Glauber dynamics of the Ising ferromagnet in a field on the checkerboard lattice

Every site of the checkerboard lattice (each site has 4 axial bonds and 2 diagonal bonds) has a spin + or −. A configuration's weight has a factor 5/3 per axial bond with equal spins, 6/5 per diagonal bond with equal spins and 3 per +. At rate 1 each site is redrawn given the rest. Bound the generator's least nonzero decay rate Δ, for all large periodic systems whose sides are multiples of 6 cells.

All bounds and ranges are rounded outwards (lower limits down, upper ones up). The percentage width comes from the printed bounds.

Dobrushin's bound. A one-site difference between two coupled copies heals at rate 1. It spreads to a neighbour no faster than its influence, the total variation by which it changes that neighbour's law. So Δ ≥ 1 − Σ influence. Throughout, outside neighbours are treated as independent, even if shared or adjacent, which only adds cases. A site's law, as one neighbour (the partner) changes, with one row for each value of its odds:
other neighbours | odds +:− without the partner | P(+) if the partner is +, − | influence (decimals rounded up)
axial bond (largest only):
axial ++−, diagonal +− | 5:1 | 25/28, 3/4 | 1/7
axial ++−, diagonal −− | 125:36 | 625/733, 25/37 | 0.1770
axial +−−, diagonal ++ | 324:125 | 108/133, 972/1597 | 0.2034
axial +−−, diagonal +− | 9:5 | 3/4, 27/52 | 3/13
axial +−−, diagonal −− | 5:4 | 25/37, 3/7 | 64/259
axial −−−, diagonal ++ | 2916:3125 | 972/1597, 8748/24373 | 0.2498
axial −−−, diagonal +− | 81:125 | 27/52, 243/868 | 675/2821
axial −−−, diagonal −− | 9:20 | 3/7, 27/127 | 192/889
diagonal bond (largest only):
axial +++−, diagonal + | 10:1 | 12/13, 25/28 | 11/364
axial +++−, diagonal − | 125:18 | 25/28, 625/733 | 825/20524
axial ++−−, diagonal + | 18:5 | 108/133, 3/4 | 33/532
axial ++−−, diagonal − | 5:2 | 3/4, 25/37 | 11/148
axial +−−−, diagonal + | 162:125 | 972/1597, 27/52 | 0.0895
axial +−−−, diagonal − | 9:10 | 27/52, 3/7 | 33/364
axial −−−−, diagonal + | 1458:3125 | 8748/24373, 243/868 | 0.0790
axial −−−−, diagonal − | 81:250 | 243/868, 27/127 | 0.0674
With the largest influences rounded up, 1 − (4·0.2498 + 2·33/364) is about −0.18, so it fails.

Pairs. Minus the generator is a sum H of projectors hₓ = 1 − (conditional average over site x), which commute unless adjacent, so H² ≥ H + Σ{h,h′} over bonds. Also {h,h′} ≥ −c(h + h′), with c the two sites' maximal correlation given the rest. The largest distinct values:
bond | their odds without each other | joint weights | c²
axial | 2916:3125, 2916:3125 | [[8503056,5467500], [5467500,9765625]] | 0.0624
diagonal | 9:10, 9:10 | [[81,75], [75,100]] | 2475²/(156·175·156·175) = 1089/132496
So the largest c on each bond equals the largest influence, and this gains nothing on Dobrushin.

The coefficient of h may depend on the other sites, which h leaves alone. An exact check shows {h,h′} + ah + a′h′ ≥ 0 with these a, listed by the site's odds without its partner, for partner +, −:
diagonal bond: 250:9 → 0.013, 0.003; 3125:162 → 0.019, 0.004; 1458:3125 → 0.195, 0.03; 10:1 → 0.034, 0.006; 125:18 → 0.046, 0.008; 18:5 → 0.079, 0.013; 162:125 → 0.149, 0.024; 81:250 → 0.193, 0.029; 5:2 → 0.102, 0.017; 9:10 → 0.172, 0.027
axial bond: 20:1 → 0.212, −0.023; 125:9 → 0.214, −0.012; 3125:324 → 0.217, 0.001; 36:5 → 0.277, 0.002; 125:36 → 0.286, 0.049; 324:125 → 0.358, 0.051; 2916:3125 → 0.425, 0.121; 81:125 → 0.425, 0.163; 5:1 → 0.279, 0.022; 9:5 → 0.358, 0.085; 5:4 → 0.373, 0.126; 9:20 → 0.443, 0.204
Over its bonds, a site's a add up, for example, to 2·0.079 + 2·0.002 + 2·0.358 = 0.878 amid axial ++−−, diagonal ++; 0.013 + 0.102 + 2·0.022 + 2·0.358 = 0.875 amid axial ++−−, diagonal +−; 2·0.149 + 3·0.051 + 0.425 = 0.876 amid axial +−−−, diagonal ++; 0.024 + 0.172 + 0.425 + 3·0.085 = 0.876 amid axial +−−−, diagonal +−; 2·0.008 + 0.001 + 3·0.286 = 0.875 amid axial +++−, diagonal −−; 2·0.017 + 2·0.049 + 2·0.373 = 0.878 amid axial ++−−, diagonal −−; 2·0.027 + 3·0.126 + 0.443 = 0.875 amid axial +−−−, diagonal −−. The largest possible sum is 0.878, so Δ ≥ 0.122.

Clusters. A semidefinite program shares the products in H² among the bonds and the connected sets of k sites, so that each set's Σb{h,h′} + Σah is ≥ 0 for every boundary. Then Δ ≥ 1 − Σa, summed over the sets that contain a site.
k | shapes | boundary cases | Δ ≥ (each a constant) | Δ ≥ (each a depends on the neighbours) | unknowns in the latter | seconds
2 | 2 | 133 | fails (≈ −0.18) | 0.126 | 44 | 0.09
3 | 4 | 2394 | fails (≈ −0.13) | 0.214 | 274 | 6
Without the positive products of non-neighbours, k = 3 gives 0.185.

Upper bound. Δ ≤ ⟨H²⟩/⟨H⟩ for any test function. Take Σεₓuₓ, with u = 1, −1 on +, − and ε of one sign. With dₓ = hₓuₓ, the ratio is 1 + 2Σ_bonds Re(ε*ε′)⟨dd′⟩/Σ_sites |ε|²⟨d²⟩. Each average lies between its extremes over all boundary conditions of a surrounding patch:
patch | ⟨d²⟩ | ⟨dd′⟩ axial | ⟨dd′⟩ diagonal | Δ ≤
10 sites (0.03 s) | 0.142 to 0.444 | −0.0766 to −0.0083 | −0.0334 to −0.0023 | 0.915
14 sites (0.06 s) | 0.143 to 0.347 | −0.0404 to −0.0085 | −0.0137 to −0.0024 | 0.889
20 sites (0.9 s) | 0.144 to 0.221 | −0.0204 to −0.0086 | −0.00742 to −0.00252 | 0.822
Per cell, the last is 1 + (−8·0.0086 − 4·0.00252)/(2·0.221). So 0.214 ≤ Δ ≤ 0.822, a width of 74% of the upper bound.